Density-matrix bounds for the methyl anion (CH₃⁻) as its C–H bonds stretch, (8e, 8o)

The model geometry is C3v, with these bond lengths in Å: each C–H 1.14. Angle: H1–C–H2 100°. From there C–H1, C–H2 and C–H3 are set to r = 1, 1.14, 1.4, 1.7, 1.9 and 2.3 Å, the pieces moving rigidly. At each point H is the Coulomb Hamiltonian of 8 electrons in the 8 natural orbitals of a ¹A′ CASSCF/cc-pVDZ solution, with 1 inner orbital (1 a′) kept full. This finite model is defined by its integrals in double precision, and its lower bounds say nothing about the continuum.

Orbitals at 1.14 Å (Cs labels; main atomic weights; outer means beyond the valence shells):
1 (a′): σ(C–H); C 2s 62%, H 1s 37%
2 (a′): on C; C 2p 79%, H 1s 14%
3 (a′): σ(C–H1); C 2p 48%, H1 1s 35%
4 (a″): σ(C–H2, C–H3); H2/H3 1s 52%, C 2p 48%
5 (a′): σ*(C–H1); C 2p 45%, H1 1s 28%, non-valence 13%
6 (a″): σ*(C–H2, C–H3); C 2p 45%, H2/H3 1s 42%, non-valence 13%
7 (a′): σ*(C–H); H 1s 38%, C 2s 22%, non-valence 20%
8 (a′): outer

E(r) is H's lowest singlet eigenvalue, in millihartree (mEh) from −39.483 hartree. The correlation energy will mean its depth below the restricted Hartree–Fock solution of H that is reached from Φ, the closed-shell determinant of these orbitals with most weight in that state. How do the lower bounds hold up along this path, and do MP2 or coupled cluster fall below them?

Energy bounds are rounded outwards (lower ones down, upper ones up), and MP2, CCSD and CCSD(T) energies towards E. The bounds' gaps, and the percentages that follow, come from the printed numbers.

⟨H⟩ is linear in the one- and two-electron density matrices (the moments), so its minimum under conditions that every state obeys is a lower bound, here certified in interval arithmetic. The minimizing moments are called the optimum. With annihilators a, occupations n = a†a and their total N, ⟨B†B⟩ ≥ 0 for any linear combination B of monomials aa (D), a†a† (Q) or a†a (G). For aaa (T1) or a†aa (T2), the three-electron terms cancel in ⟨B†B + BB†⟩ ≥ 0. The moments are spin-invariant, and obey the sum rules ⟨X(N − 8)⟩ = ⟨XS_z⟩ = 0 for X = 1 or a†a.

Full CI gives the trial state Ψ (¹A′), which is numerically exact, so the gaps below are the lower bounds' own slack.
r | natural occupations | weight of Φ | correlation energy | E ≤
1 Å | 1.99 1.98 1.98 1.98 0.02 0.02 0.02 0.02 | 0.96 | 78.3 | −44.222
1.14 Å | 1.98 1.98 1.97 1.97 0.03 0.03 0.02 0.02 | 0.95 | 86.2 | −86.097
1.4 Å | 1.98 1.95 1.95 1.95 0.05 0.05 0.05 0.02 | 0.92 | 105 | −35.976
1.7 Å | 1.98 1.91 1.91 1.90 0.10 0.10 0.10 0.01 | 0.85 | 136 | 58.585
1.9 Å | 1.98 1.86 1.86 1.85 0.15 0.14 0.14 0.01 | 0.79 | 161 | 113.164
2.3 Å | 1.98 1.75 1.75 1.72 0.28 0.26 0.26 0.01 | 0.64 | 219 | 194.90

Lower bounds, with each gap as a share of the correlation energy:
r | DQ | DQG | DQG+T1 | DQG+T1+T2
1 Å | −504 (587%) | −52.76 (11%) | −46.71 (3.2%) | −44.445 (0.28%)
1.14 Å | −568 (559%) | −97.59 (13%) | −89.43 (3.9%) | −86.407 (0.36%)
1.4 Å | −541 (481%) | −52.26 (16%) | −41.62 (5.4%) | −36.502 (0.50%)
1.7 Å | −494 (406%) | 39.48 (14%) | 49.87 (6.4%) | 57.697 (0.65%)
1.9 Å | −526 (397%) | 92.2 (13%) | 102.47 (6.6%) | 111.876 (0.80%)
2.3 Å | −573 (351%) | 171.2 (11%) | 180.40 (6.6%) | 192.56 (1.1%)
mean seconds | 0.4 | 0.4 | 0.9 | 6.5

Next is the DQG optimum, uncertified. An eigenvalue is the least value of a condition's mean square over B with coefficients of norm 1 (– if above −10⁻⁵).
r | DQG gap | largest difference from Ψ's occupations | T1 eigenvalue | T2 eigenvalue | gap closed by T1
1 Å | 8.538 | 0.0037 | −0.0053 | −0.0088 | 71%
1.14 Å | 11.493 | 0.0063 | −0.0073 | −0.011 | 71%
1.4 Å | 16.284 | 0.013 | −0.011 | −0.016 | 65%
1.7 Å | 19.105 | 0.025 | −0.013 | −0.024 | 54%
1.9 Å | 20.964 | 0.031 | −0.016 | −0.030 | 49%
2.3 Å | 23.7 | 0.031 | −0.023 | −0.044 | 39%

At 1.14 Å, Ψ has the leading weights |22220000⟩ 0.954, |22022000⟩ 0.0043, |22200200⟩ 0.0043 (digits are occupations of that point's natural orbitals, in order). The DQG optimum violates T2, for example on orbitals 1 [σ(C–H)], 2 [on C], 7 [σ*(C–H)] and 8 [outer]. Take B₁ = a†₇↓a₂↑a₁↑, B₂ = a†₁↓a₈↑a₂↑ and B₃ = a†₁↓a₇↑a₁↑ (braces are anticommutators).
rounded mean of | Ψ | DQG
{B₁†, B₁} = n₁↑n₂↑(1−n₇↓) + (1−n₁↑)(1−n₂↑)n₇↓ = n₇↓ + n₁↑n₂↑ − n₁↑n₇↓ − n₂↑n₇↓ | 0.9730 | 0.9783
{B₂†, B₂} = (1−n₁↓)n₂↑n₈↑ + n₁↓(1−n₂↑)(1−n₈↑) | 0.0081 | 0.0059
{B₃†, B₃} = n₁↑(1−n₁↓)n₇↑ + (1−n₁↑)n₁↓(1−n₇↑) | 0.0059 | 0.0033
{B₁†, B₂} = −[n₂↑ + (1−n₂↑)]a†₁↑a†₁↓a₈↑a₇↓ = −a†₁↑a†₁↓a₈↑a₇↓ | 0.0077 | −0.0084
{B₁†, B₃} = [n₁↑ + (1−n₁↑)]a†₁↓a†₂↑a₇↓a₇↑ = a†₁↓a†₂↑a₇↓a₇↑ | 0.0244 | 0.0406
{B₂†, B₃} = [(1−n₁↓) + n₁↓]a†₂↑a†₈↑a₇↑a₁↑ = a†₂↑a†₈↑a₇↑a₁↑ | 0.0046 | 0.0047
For B = B₁ + 9B₂ − 13B₃, the last column gives ⟨B†B + BB†⟩ = 0.9783 + 81×0.0059 + 169×0.0033 − 18×0.0084 − 26×0.0406 − 234×0.0047 = −0.2927, against 1.0540 in Ψ. Alone, this 3×3 block gives E ≥ −97.45, closing 1.2% of the gap.

That optimum also violates T1, for example on orbitals 1 [σ(C–H)], 3 [σ(C–H1)] and 5 [σ*(C–H1)]. Take B₁ = a₃↑a₁↓a₁↑ and B₂ = a₅↓a₅↑a₃↑.
rounded mean of | Ψ | DQG
{B₁†, B₁} = n₁↑n₁↓n₃↑ + (1−n₁↑)(1−n₁↓)(1−n₃↑) = 1 − n₁↑ − n₁↓ − n₃↑ + n₁↑n₁↓ + n₁↑n₃↑ + n₁↓n₃↑ | 0.9742 | 0.9811
{B₂†, B₂} = n₃↑n₅↑n₅↓ + (1−n₃↑)(1−n₅↑)(1−n₅↓) | 0.0028 | 0.0020
{B₁†, B₂} = [n₃↑ + (1−n₃↑)]a†₁↑a†₁↓a₅↓a₅↑ = a†₁↑a†₁↓a₅↓a₅↑ | −0.0234 | −0.0579
In the last column the cross term's size exceeds the Cauchy–Schwarz limit √(0.9811×0.0020) = 0.0443. For B = B₁ + 13B₂, ⟨B†B + BB†⟩ = 0.9811 + 169×0.0020 − 26×0.0579 = −0.1863, against 0.8390 in Ψ. Alone, this 2×2 block gives E ≥ −97.57, closing 0.2% of the gap.

At 2.3 Å, where the DQG gap is largest in mEh, Ψ has the leading weights |22220000⟩ 0.642, |22111100⟩ 0.057, |21211010⟩ 0.057. The DQG optimum violates T1, for example on orbitals 2 [σ(C–H2, C–H3)], 5 [σ*(C–H)], 6 [σ*(C–H1)] and 7 [σ*(C–H2, C–H3)]. Take B₁ = a₆↑a₅↓a₂↑, B₂ = a₅↓a₅↑a₂↑ and B₃ = a₇↓a₇↑a₂↑.
rounded mean of | Ψ | DQG
{B₁†, B₁} = n₂↑n₅↓n₆↑ + (1−n₂↑)(1−n₅↓)(1−n₆↑) = 1 − n₂↑ − n₅↓ − n₆↑ + n₂↑n₅↓ + n₂↑n₆↑ + n₅↓n₆↑ | 0.110 | 0.118
{B₂†, B₂} = n₂↑n₅↑n₅↓ + (1−n₂↑)(1−n₅↑)(1−n₅↓) | 0.110 | 0.107
{B₃†, B₃} = n₂↑n₇↑n₇↓ + (1−n₂↑)(1−n₇↑)(1−n₇↓) | 0.025 | 0.008
{B₁†, B₂} = −[n₂↑n₅↓ − (1−n₂↑)(1−n₅↓)]a†₆↑a₅↑ = (1 − n₂↑ − n₅↓)a†₆↑a₅↑ | −0.016 | −0.012
{B₁†, B₃} = [n₂↑ + (1−n₂↑)]a†₅↓a†₆↑a₇↓a₇↑ = a†₅↓a†₆↑a₇↓a₇↑ | 0.020 | 0.024
{B₂†, B₃} = [n₂↑ + (1−n₂↑)]a†₅↑a†₅↓a₇↓a₇↑ = a†₅↑a†₅↓a₇↓a₇↑ | 0.033 | 0.033
For B = B₁ + B₂ − 3B₃, the last column gives ⟨B†B + BB†⟩ = 0.118 + 0.107 + 9×0.008 − 2×0.012 − 6×0.024 − 6×0.033 = −0.069, against 0.095 in Ψ. Alone, this 3×3 block gains next to nothing.

That optimum also violates T2, for example on orbitals 3 [σ(C–H1)], 5 [σ*(C–H)], 6 [σ*(C–H1)] and 7 [σ*(C–H2, C–H3)]. Take B₁ = a†₆↓a₅↑a₃↑, B₂ = a†₇↓a₇↑a₃↑ and B₃ = a†₅↓a₆↑a₃↑.
rounded mean of | Ψ | DQG
{B₁†, B₁} = n₃↑n₅↑(1−n₆↓) + (1−n₃↑)(1−n₅↑)n₆↓ = n₆↓ + n₃↑n₅↑ − n₃↑n₆↓ − n₅↑n₆↓ | 0.133 | 0.140
{B₂†, B₂} = n₃↑n₇↑(1−n₇↓) + (1−n₃↑)(1−n₇↑)n₇↓ | 0.056 | 0.058
{B₃†, B₃} = n₃↑(1−n₅↓)n₆↑ + (1−n₃↑)n₅↓(1−n₆↑) | 0.032 | 0.015
{B₁†, B₂} = [n₃↑ + (1−n₃↑)]a†₅↑a†₇↓a₇↑a₆↓ = a†₅↑a†₇↓a₇↑a₆↓ | 0.020 | 0.024
{B₁†, B₃} = −[n₃↑ + (1−n₃↑)]a†₅↑a†₅↓a₆↓a₆↑ = −a†₅↑a†₅↓a₆↓a₆↑ | −0.033 | −0.033
{B₂†, B₃} = [n₃↑ + (1−n₃↑)]a†₅↓a†₇↑a₇↓a₆↑ = a†₅↓a†₇↑a₇↓a₆↑ | 0.020 | 0.024
For B = B₁ − B₂ + 3B₃, the last column gives ⟨B†B + BB†⟩ = 0.140 + 0.058 + 9×0.015 − 2×0.024 − 6×0.033 − 6×0.024 = −0.057, against 0.119 in Ψ. Alone, this 3×3 block gains next to nothing.

MP2, CCSD (iterated from the CISD amplitudes) and CCSD(T) are floating-point values for the same H, on the restricted Hartree–Fock solution that Φ relaxes to. A value below a lower bound is marked with the first rung that shows it. A ? means that the printed bounds do not decide. Unmarked values lie above E.
r | HOMO–LUMO gap (hartree) | MP2 | CCSD | CCSD(T)
1 Å | 1.00 | −33.7 | −43.76 | −44.01
1.14 Å | 0.88 | −72.3 | −85.33 | −85.84
1.4 Å | 0.68 | −13.0 | −34.40 | −35.59
1.7 Å | 0.53 | 95.5 | 61.4 | 58.95
1.9 Å | 0.46 | 160.1 | 116.8 | 113.045 ?
2.3 Å | 0.36 | 260.3 | 197.3 | 189.8 < DQG+T1+T2
CCSD(T) is below this H's exact energy at 2.3 Å, by at least 192.56 − 189.8 = 2.76 mEh (1.3% of the correlation energy).

One point's lower bound and another's upper bound enclose E(2.3 Å) − E(1.14 Å), which the trial energies put at 280.997.
conditions | at least | at most | width over that
DQG | 171.2 − (−86.097) = 257.297 | 194.90 − (−97.59) = 292.49 | 13%
DQG+T1 | 180.40 − (−86.097) = 266.497 | 194.90 − (−89.43) = 284.33 | 6.3%
DQG+T1+T2 | 192.56 − (−86.097) = 278.657 | 194.90 − (−86.407) = 281.307 | 0.94%
DQG proves that 1.14 Å is the lowest of these points in this orbital space, whereas DQ cannot rule out 1 Å, 1.4 Å, 1.7 Å, 1.9 Å or 2.3 Å.